Moment hierarchy for the spin-1/2 Heisenberg model on a bond-depleted body-centred cubic lattice, J = (1, 1, 1)

Spins 1/2 sit on an infinite body-centred cubic lattice with 3/8 of its bonds removed. Its 3D cell has four sites (A1 to A4), and A2(1,1,0) is A2 shifted by (1,1,0) cells. Each cell's ten bonds form three symmetry classes:
class 1, J₁ = 1: A1–A2, A1–A2(1,1,0), A3–A4, A3–A4(1,1,0) (making chains)
class 2, J₂ = 1: A1–A3, A1–A3(1,−1,0), A2–A4(0,0,1), A2–A4(1,−1,1) (making chains)
class 3, J₃ = 1: A1–A2(0,1,0), A3–A4(0,1,0) (making dimers)
H = Σ J Sᵢ·Sⱼ counts each bond once, with ħ = 1. Bound the ground-state energy per site, e.

Bounds and proved ranges are rounded outwards (lower ends down, upper ends up), and a tiny safety margin can shift even round values. Gaps and percentages come from the printed numbers.

Let c₁, c₂, c₃ be the means of ⟨S·S⟩ over each class. Then e = c₁ + c₂ + 0.5 c₃. Squares give a first bound. Their four-spin terms cancel by S×S = iS, and an unbonded pair is given its extreme S·S.
Let S be A1's spin, and L₁ the sum over A2, A2(1,1,0), L₂ the sum over A3, A3(1,−1,0) and L₃ the spin of A2(0,1,0). For U = −3.5 S − 0.5 L₁ − 0.5 L₂ − 0.5 L₃ + iS×(L₁ + L₂ + L₃) and V = 1.8 + S·(L₁ + L₂ + L₃),
  0 ≤ U†·U + V² = 12.4275 + 12.1 S·L₁ + 12.1 S·L₂ + 12.1 S·L₃ + L₁² + 2L₁·L₂ + 2L₁·L₃ + L₂² + 2L₂·L₃ + L₃².
On average S·L₁ = 2c₁, S·L₂ = 2c₂, S·L₃ = c₃, L₁² ≤ 2, L₁·L₂ ≤ 1, L₁·L₃ ≤ 0.5, L₂² ≤ 2, L₂·L₃ ≤ 0.5 and L₃² = 0.75, so 24.2 c₁ + 24.2 c₂ + 12.1 c₃ ≥ −21.1775.
Multiplying by 0.04132 gives e ≥ −0.87506 + R, with the remainder R = 0.00006 c₁ + 0.00006 c₂ + 0.00003 c₃ (rounded away from zero). Since c₁ ≥ −3/4, c₂ ≥ −3/4 and c₃ ≥ −3/4, R ≥ −0.00012. So e ≥ −0.8752.

Any state bounds e from above. These repeat a unit along the given cell vectors, perhaps with commuting or disjoint gates on top, so that interval arithmetic can evaluate them on the infinite lattice.
optimized unit | repeated by | e ≤
four unentangled spins | (1,0,0) (0,1,0) (0,0,1) | −0.625 + 10⁻⁶
four spins with 10 commuting gates exp(−iθSᶻSᶻ), one a bond, in local axes | (1,0,0) (0,1,0) (0,0,1) | −0.7617
one 16-site cluster | (2,0,0) (1,−2,0) (0,0,1) | −0.7081
one 16-site cluster joined by four 4-site gates | (1,1,0) (1,−1,1) (1,−1,−1) | −0.7501

The matrix ⟨P†Q⟩ over any list of operators is positive semidefinite in every state. A ground state averaged over symmetries keeps its energy, so entries can be equated under translations and 8 point operations, and many vanish or coincide by spin symmetries and time reversal. Optimizing over the remaining entries, or moments, is a semidefinite program, whose dual certificate is verified in interval arithmetic. The list is centred on A1, with 1 included, and reach is the sum of an operator's sites' distances from the centre, in bonds. For example, with A1, A2, A3 as sites 0 to 2, the matrix's real part, summed over components, includes
P \ Q | S₀ | S₁ | S₂ | iS₀×S₁ | iS₀×S₂
S₀ | 3/4 | c₁ | c₂ | −c₁ | −c₂
S₁ | c₁ | 3/4 | ⟨S₁·S₂⟩ | c₁ | 0
S₂ | c₂ | ⟨S₁·S₂⟩ | 3/4 | 0 | c₂
iS₀×S₁ | −c₁ | c₁ | 0 | 3/8 − (1/2)c₁ | (1/2)⟨S₁·S₂⟩
iS₀×S₂ | −c₂ | 0 | c₂ | (1/2)⟨S₁·S₂⟩ | 3/8 − (1/2)c₂

rung | operators added (how many) | moments | e ≥ | relative gap to −0.7617 | uncertified c₁, c₂, c₃ | seconds
1 | Sᵢ to reach 1 (6) | 10 | −1.8751 | 146% | −0.75, −0.75, −0.75 | <0.1
2 | Sᵢ to reach 2 (26) | 55 | −1.8751 | 146% | −0.75, −0.75, −0.75 | <0.1
3 | Sᵢ·Sⱼ on bonds to reach 3 (25) | 162 | −1.2148 | 59% | −0.49, −0.49, −0.49 | <0.1
4 | Sᵢ×Sⱼ on bonds to reach 3 (25) | 376 | −0.8530 | 12% | −0.34, −0.34, −0.34 | <0.1
5 | rank-2 SᵢSⱼ on bonds to reach 3 (25) | 376 | −0.8530 | 12% | −0.34, −0.34, −0.34 | <0.1
6 | products of spins two steps apart to reach 2 (90) | 1228 | −0.8134 | 6.8% | −0.33, −0.33, −0.33 | 0.7
7 | three-spin products to reach 3 (120) | 1228 | −0.8051 | 5.7% | −0.32, −0.32, −0.32 | 1
8 | Sᵢ to reach 4 (153) | 4465 | −0.8001 | 5.0% | −0.32, −0.32, −0.32 | 16
Rank 2 is the symmetric traceless part of the tensor product, and pairs two steps apart get all three products. Three-spin products live on connected triples, as Sᵢ(Sⱼ·Sₖ) and Sᵢ·(Sⱼ×Sₖ). The levels of a three-arm star require 2c₁ + c₃ ≥ −1.25, but rungs 1, 2 and 3 have −2.25, −2.25 and −1.47. Rung 4 has −1.02.

Starting from rung 7's −0.8051, each group of operators is either dropped or extended by one shell, and the extensions' gains were used to choose rung 8:
operators | e ≥ if dropped | next reach (how many) | moments | e ≥ if extended
Sᵢ | −0.8128 | 3 (71) | 2405 | −0.8015
Sᵢ·Sⱼ on bonds | −0.8051 | 5 (105) | 2264 | −0.8051
Sᵢ×Sⱼ on bonds | −0.8190 | not run | – | –
rank-2 SᵢSⱼ on bonds | −0.8051 | not run | – | –
products of spins two steps apart | −0.8132 | not run | – | –
three-spin products | −0.8134 | not run | – | –
Dropping Sᵢ×Sⱼ on bonds costs most, 0.0139 or 32% of that rung's gap. Of the extensions that were run, that of Sᵢ gains most, 0.0036 or 8.3% of that rung's gap. Adding Sᵢ·Sⱼ on bonds gained 0.6603 at first, but none of that is lost by dropping them now.

Rung 8 raises the −0.8752 worked out above to −0.8001, with a separate certificate that isn't printed. So −0.8001 ≤ e ≤ −0.7617, which is 0.1367 to 0.1751 below the unentangled state's −0.625. Quantum Monte Carlo on 1024 sites at temperature 1/40 gives an uncertified −0.7743 ± 0.0001, 67% of the way from the lower bound to the upper. Minimizing and maximizing a mean under rung 7 and e ≤ −0.7617 bounds it too.
symmetry-averaged mean | rung 8, uncertified | best trial state | proved range
c₁ | −0.320 | −0.305 | −0.409 to −0.205
c₂ | −0.320 | −0.305 | −0.409 to −0.205
c₃ | −0.320 | −0.305 | −0.485 to −0.149
S·S on A1–A1(1,0,0) (2 steps) | 0.204 | not run | 0.073 to 0.248
S·S on A1–A4(1,0,0) (2 steps) | 0.204 | not run | ≥ 0.049
S·S on A1–A2(1,0,0) (3 steps) | −0.202 | not run | −0.378 to 0.029
S·S on A1–A3(1,0,0) (3 steps) | −0.203 | not run | not run
S·S on A1–A4(0,−1,0) (4 steps) | 0.207 | not run | not run

At other values of the spin S, rung 7 and a state with commuting gates, its repeating unit and angles chosen afresh for each row, give these bounds, beside the rung's uncertified means, all divided by S²:
S | e/S² ≥ | e/S² ≤ | relative gap | c₁ | c₂ | c₃ | S·S on A1–A1(1,0,0)
1 | −2.8381 | −2.7620 | 2.8% | −1.14 | −1.14 | −1.14 | 0.91
3/2 | −2.7201 | −2.6720 | 1.8% | −1.09 | −1.09 | −1.09 | 0.94
2 | −2.6631 | −2.6280 | 1.3% | −1.07 | −1.07 | −1.07 | 0.95
5/2 | −2.6297 | −2.6019 | 1.1% | −1.05 | −1.05 | −1.05 | 0.96
3 | −2.6076 | −2.5847 | 0.89% | −1.04 | −1.04 | −1.04 | 0.97